19 + 8 unequal charges on the sphere S² with the logarithmic repulsion −ln r

27 classical particles lie on the unit sphere in ℝ³: 19 of kind A with charge q = 1 and 8 of kind B with charge q = 2. A pair at chord distance r has the energy qq′ times −ln r. Enclose the lowest total energy E₀.

Bounds are rounded outwards (lower ones down, upper ones up). Unless stated otherwise, gaps come from the printed bounds.

With t = x·y = 1 − r²/2, two unit charges have f(t) = −½ ln(2 − 2t). The zonal polynomials of S² are P₁ = t, P₂ = (3t² − 1)/2, P₃ = (5t³ − 3t)/2, P₄ = (35t⁴ − 30t² + 3)/8, … By the addition theorem, Σ_ij z_i z_j P_k(t_ij) ≥ 0 for any weights z.

First take z = q. Then any h = Σ c_k P_k ≤ f with c₁, c₂, … ≥ 0 gives E₀ ≥ [1225c₀ − 51h(1)]/2, as Σq = 35 and Σq² = 51. That is the Delsarte–Yudin problem for M = 1225/51 ≈ 24.02 equal particles. If their low multipoles vanished, a particle's partners would have Σ t^j = M⟨t^j⟩ − 1, with the uniform average ⟨t^j⟩, that is −1, 7.0065, −1, 3.8039, −1, 2.4314, … The best h of degree m touches f at the nodes t of their Gauss or Radau rule, with weights w, and proves 25.5 Σ w f. The table skips some m, and uses the unrounded t and w.
m | t (w) | f(t) | lower bound
1 | −0.043 (23.02) | −0.3678 | −216.0
2 | −1 (5.72), 0.273 (17.3) | −0.6931, −0.1873 | −183.8
3 | −0.600 (11.37), 0.500 (11.65) | −0.5816, 7.421×10⁻⁵ | −168.65
4 | −1 (2.5), −0.333 (11.58), 0.600 (8.94) | −0.6931, −0.4904, 0.1117 | −163.61
5 | −0.792 (6.15), −0.075 (9.95), 0.668 (6.92) | −0.6384, −0.3829, 0.2050 | −161.11
7 | −0.891 (3.31), −0.465 (6.63), 0.146 (7.56), 0.710 (5.52) | −0.6651, −0.5373, −0.2676, 0.2732 | −160.066

A single h touches f at the same t for all pairs, whatever their charges. Instead give pairs of the kinds a and b their own h_ab = c_ab + Σ G_k[a, b] P_k ≤ f. If the matrices G_k are positive semidefinite, each multipole term T_k = ½ Σ_ij q_i q_j G_k[a_i, a_j] P_k(t_ij) is nonnegative, and E is a constant plus Σ_pairs qq′(f − h_ab) + Σ T_k. A certificate of degree 4, checked in interval arithmetic, is
h_AA = −0.23037 + 0.6622 P₁ + 0.2829 P₂ + 0.133 P₃ + 0.0495 P₄
h_AB = −0.23233 + 0.6496 P₁ + 0.2671 P₂ + 0.1154 P₃ + 0.037 P₄
h_BB = −0.23537 + 0.6373 P₁ + 0.2522 P₂ + 0.1004 P₃ + 0.0277 P₄
The G_k pass an exact positivity test, with determinants 4.0×10⁻⁵, 5.0×10⁻⁶, 3.6×10⁻⁵, 2.2×10⁻⁶. The constant is qq′c_ab for each pair, less ½q² Σ_k G_k[a, a] for each particle:
E₀ ≥ 171 × (−0.23037) + 304 × (−0.23233) + 112 × (−0.23537) − 9.5 × 1.1276 − 16 × 1.0176 = −163.37683.

Semidefinite programs give the best certificates. The middle columns are the dual optimum's nearest shell with at least 0.05 partners, as t (partners), and are uncertified.
degree | A around A | A around B | B around B | lower bound | seconds
1 | −0.016 (18) | −0.046 (19) | −0.078 (7) | −215.9 | 0.06
2 | 0.311 (14.03) | 0.268 (13.65) | 0.223 (5.61) | −183.7 | 0.1
4 | 0.653 (8.05) | 0.59 (5.86) | 0.525 (3.73) | −163.36 | 0.2
6 | 0.769 (4.99) | 0.68 (4.02) | 0.589 (2.93) | −159.842 | 0.2
9 | 0.798 (3.31) | 0.706 (4.83) | 0.592 (1.78) | −159.3414 | 0.3
15 | 0.8 (3.1) | 0.709 (5) | 0.603 (1.44) | −159.3070 | 0.6
24 | 0.801 (2.96) | 0.708 (5.27) | 0.603 (1.23) | −159.3067 | 1.0

The best of 800 numerical descents (point group C1) has its nearest pairs in these ranges (up to four in a row).
pairs | t (partners) | energy of all such pairs
A around A | 0.83 to 0.73 (3.26), 0.64 to 0.63 (0.21), 0.53 (0.11), 0.46 to 0.16 (4.11) | −39.0786
A around B | 0.74 to 0.65 (4.38), 0.34 to 0.04 (4.38), −0.06 to −0.84 (8.5), −0.9 to −1 (1.75) | −87.0765
B around B | 0.62 to 0.59 (2), 0.13 to 0.01 (2), −0.09 (0.25), −0.24 to −0.27 (0.5) | −33.0976
So −159.3067 ≤ E₀ ≤ −159.2527. Relative to the correlation energy (the 45.88 saved over random positions), the gap is 1.8% with a single h of degree 7, and with matrices 123% at degree 1, 53% at 2, 9.0% at 4, 1.3% at 6, 0.19% at 9, 0.12% at 15 and 0.12% at 24.

From unrounded values, the last gap comes from f − h on AA pairs (22%), f − h on AB pairs (14%), T₈ (11%), T₉ (9%) and other terms, each no larger (44% in all). In the degree-24 certificate, the top eigenvectors of G₁, G₂, …, times the charges, weight a B 1.94, 1.82, 1.65, 1.41, 1.11, 0.73, 0.24 times as much as an A, against the charge ratio 2.